Can H₅⁴⁺ as a piece of the simple cubic lattice hold together at any size?

Nuclei 1–5, each of charge 1, are fixed at (0,0,1), (0,1,1), (1,1,1), (2,1,0) and (2,1,1), in units of a. An electron in ℝ³, at distances r₁, …, r₅ from them, has H = −½Δ − 1/r₁ − … − 1/r₅ in atomic units. Does its ground energy E(a), plus the nuclear repulsion, ever fall below hydrogen's −0.5? If the charges are multiplied by t, below which t* does some size fall under the scaled atom's −0.5t²?

Bounds are rounded outwards (lower ones down, upper ones up), with coefficients of −1/a² rounded up and sizes after "up to" rounded down. The gap comes from the printed bounds.

The point group C₂ makes the sites within {1,4} and {2,5} equivalent. The repulsion is u/a with u = 4/1 + 2/1.41 + 1/2 + 2/2.24 + 1/2.45, which with exact distances is between 7.21 and 7.22. So H₅⁴⁺ can be bound only where B = a(−0.5 − E) exceeds u.

Large a. For any vector field F, ‖∇ψ + Fψ‖² ≥ 0 shows that E is above the least value of W = potential + ½div F − ½F². Take F radial, of size Z(1 − r²/(0.5a)²), within 0.5a of each nucleus Z, and zero elsewhere. There the other charges Z′, at distances xa, attract by at most Φ/a + Gr/a², with Φ = Σ Z′/x and G = Σ Z′/(x(x − 0.5)). So W ≥ −Z²/2 − Φ/a − Gr/a² + (Z²r²/2 − 2Zr)/(0.5a)². Minimizing over r leaves −Z²/2 − Φ/a − (2 + 0.25G/Z)²/(0.5a²). Outside, W is harmonic, and it jumps up on leaving a sphere, so it is no lower. With exact distances and Φ and G rounded up, E is above the least of these:
site 1: Φ = 1/1 + 1/1.41 + 1/2.24 + 1/2.45 ≈ 2.57 and G = 1/(1×0.5) + 1/(1.41×0.914) + 1/(2.24×1.74) + 1/(2.45×1.95) ≈ 3.25, giving −0.5 − 2.57/a − 15.9/a²;
site 2: Φ = 2/1 + 1/2 + 1/2.24 ≈ 2.95 and G = 2/(1×0.5) + 1/(2×1.5) + 1/(2.24×1.74) ≈ 4.6, giving −0.5 − 2.95/a − 19.9/a²;
site 3: Φ = 2/1 + 2/1.41 ≈ 3.42 and G = 2/(1×0.5) + 2/(1.41×0.914) ≈ 5.55, giving −0.5 − 3.42/a − 23/a².

Small a. E rises with a (Lieb–Simon) from the united atom's −12.5, so B ≤ u up to a = 7.21/12 ≥ 0.6. Birman–Schwinger floors carry that on. They keep 4 shells of Sturmians a site, and overstate the attraction by giving all later shells the next one's strength, 1/5:
E(0.6) ≥ −5.17 covers a ≤ 7.21/4.67, so up to 1.5.
E(1.5) ≥ −2.84 covers a ≤ 7.21/2.34, so up to 3.
E(3) ≥ −1.85 covers a ≤ 7.21/1.35, so up to 5.3.
E(5.3) ≥ −1.63 covers a ≤ 7.21/1.13, so up to 6.3.
From 6.3 on, the large-a formula gives B ≤ 7.1 ≤ 7.21. So no size of this H₅⁴⁺ is bound. With 1, 2 and 3 shells the steps only get to 1.7, 3.2 and 4.7. It takes 4 steps with 4 shells (0.1 s) and 4 steps with 6 shells (0.4 s).

Charges times t, at size a/t, have t² times the energy and t³ times the repulsion, so t* = sup B/u. (Below it the cluster beats one atom and bare nuclei, though it may still break up in other ways.) The floors below use 10 shells, or where starred Neumann bracketing with a sphere around each nucleus. Between rows E rises, and a²E lies above its chord, being a minimum of functions linear in a. That gives a ceiling on B throughout the stretch from the row before. The last column, from Gaussians, is uncertified.
a | E ≥ | B ≤ | B ≤, throughout | B ≈
0.5 | −5.726 | 2.62 | 2.87 | 2.61
1 | −3.715 | 3.22 | 3.22 | 3.21
1.5 | −2.800 | 3.45 | 3.45 | 3.44
2 | −2.273 | 3.55 | 3.55 | 3.54
2.5 | −1.931 | 3.58 | 3.59 | 3.56
3 | −1.693 | 3.58 | 3.59 | 3.56
4 | −1.390 | 3.56 | 3.61 | 3.50
5 | −1.215 | 3.58 | 3.60 | 3.46
6 | −1.109 | 3.66 | 3.66 | 3.43
8 | −0.9987 | 3.99 | 3.99 | 3.42
10 | −0.9541 | 4.55 | 4.55 | 3.42
12 | −0.9342* | 5.22 | 5.22 | 3.41
15 | −0.8281* | 4.93 | 5.22 | 3.41
Beyond 15, the large-a formula gives B ≤ 4.96. At a = 2.5 a Sturmian trial function has E ≤ −1.916, so B reaches 3.54. The ceiling 5.22 comes from 12 ≤ a ≤ 15, where B is really about 3.41, so most of the slack there is in the floors. So 3.54/7.22 ≤ t* ≤ 5.22/7.21, or t* is in [0.490, 0.724], a gap of 48% of the lower end.